Stretching zero-point energy of difluoroarsine

Consider the 3 bonds of difluoroarsine (SMILES F[AsH]F), leaving out all other motion: 1 and 2 are As–F (1.747 Å, a = 1.83 Å⁻¹); 3 is As–H (1.543 Å, a = 1.55 Å⁻¹). With Δrᵢ a bond's extension and aᵢ its Morse parameter, let xᵢ = aᵢΔrᵢ ∈ ℝ, pᵢ = −i∂/∂xᵢ and yᵢ = 1 − exp(−xᵢ). Wilson's kinetic matrix and B3LYP/def2-TZVPP force constants, rounded and without couplings under 0.4%, give symmetric matrices g and f. In cm⁻¹, H = p·gp + y·fy, with

p·gp = 3.73(p₁² + p₂²) + 40.7p₃² − 0.19p₁p₂,
y·fy = 30800(y₁² + y₂²) + 27000y₃² + 3300y₁y₂ + 1400(y₁y₃ + y₂y₃).

Bound its lowest eigenvalue E. All claims are about this model, not about experiment.

Bounds, including any figure marked "at least", are rounded outwards (lower ones down, upper ones up); within lower bounds, ε and d·η/2 are rounded up, and the bonds' energies down, while the full N is shrunk slightly. The percentages below come from the printed numbers.

Uncoupled, each bond would be a Morse oscillator with energy √(gᵢᵢfᵢᵢ) − gᵢᵢ/4, in all 2·338.0129 + 1038.1093 = 1714.1351. Since |2gᵢⱼpᵢpⱼ| ≤ ε(gᵢᵢpᵢ² + gⱼⱼpⱼ²) for ε = |gᵢⱼ|/√(gᵢᵢgⱼⱼ), and likewise for f, paying for the cross terms leaves the shares (0.974, 0.974, 1) of the gᵢᵢ and (0.921, 0.921, 0.95) of the fᵢᵢ. So E ≥ 2·320.11 + 1011.56 = 1651.78, and with one quantum in bond 1 the next level is at least 2286.57.

Completing a square with any vector field F(x) gives p·gp ≥ div F − F·g⁻¹F. Take F = N(y − η) for a matrix N with diagonal d, so that div F = Σdᵢ(1 − yᵢ), and put η = f⁻¹d/2. What remains is a quadratic form, and

E ≥ tr N − d·η/2 whenever f − Nᵀg⁻¹N ⪰ 0.

For N = diag(333.9, 333.9, 1037.5) that matrix has the pivots 891, 4.98, 1.79, and E ≥ 1705.3 − 11.43. The choice N = √(gf) makes the matrix vanish. Its trace is half the sum of the harmonic frequencies 667.8, 686.5, 2096.7, which before their rounding is at least 1725.5007. It has d = (338.63, 338.63, 1048.25) and η = (0.00480, 0.00480, 0.0192), whose unrounded values give d·η/2 ≤ 11.6706. A rounded version that passes the test exactly is N = [338.62, 4.71, 1.83; 4.71, 338.62, 1.83; 20.47, 20.47, 1048.24], which gives 1713.809.

From above, take the product of exp(−bᵢ(1 − mᵢ)xᵢ + bᵢyᵢ), with b = (90.87, 90.87, 25.76) and means ⟨y⟩ = m = (0.00481, 0.00481, 0.0192). Its energy is 851.466 (kinetic) + 851.322 (variances) + 11.713 (m·fm). Ritz's method multiplies it by polynomials in y. Each distance below is to the best opposite bound, 1713.831581 or 1713.831583, relative to the anharmonic correction 11.6706.

method | bound | distance | time
N diagonal | ≥ 1693.87 | 171% | 20 ms
N full (9 entries) | ≥ 1713.8301 | 0.013% | 8 ms
degree 0 (1 function) | ≤ 1714.51 | 5.8% | 20 ms
degree 2 (10 functions) | ≤ 1713.8361 | 0.039% | 20 ms
degree 4 (35 functions) | ≤ 1713.831596 | 0.00013% | 20 ms
degree 6 (84 functions) | ≤ 1713.831583 | 1.7×10⁻⁵% | 20 ms

Temple's inequality, with the variance 0.0002991 at degree 6 and the next level's bound 2286.57, gives E ≥ 1713.831581. That beats the full N. So 1713.831581 ≤ E ≤ 1713.831583 for difluoroarsine, and the uncoupled value is too high by at least 0.30.

Forcing some entries of N to zero, and maximizing its trace again, shows what the 2 kinds of pair with the largest |NᵢⱼNⱼᵢ| are worth; the loss is the fall in the lower bound. Couplings are relative to the geometric mean of the diagonal, and the correlation of the y's is the Ritz state's.

pairs | bonds | in g | in f | correlation | loss
(1,3) (2,3) | As–F, As–H | 0 | 0.024 | −0.010 | 20
(1,2) | As–F, As–F | −0.025 | 0.054 | −0.039 | 9.3

For other masses, recalculate the full N, and the Ritz value at degree 6 with b and m adapted to the new g. A deuteron on bond 3 makes g₃₃ = 20.62 and 1416.6526 ≤ E ≤ 1416.6541.

Gaps and ratios use the printed bounds unless stated. Intermediate decimals and uncertified values are each rounded from full precision. The final lower bound is from Temple's inequality. The rounded N that is printed proves less.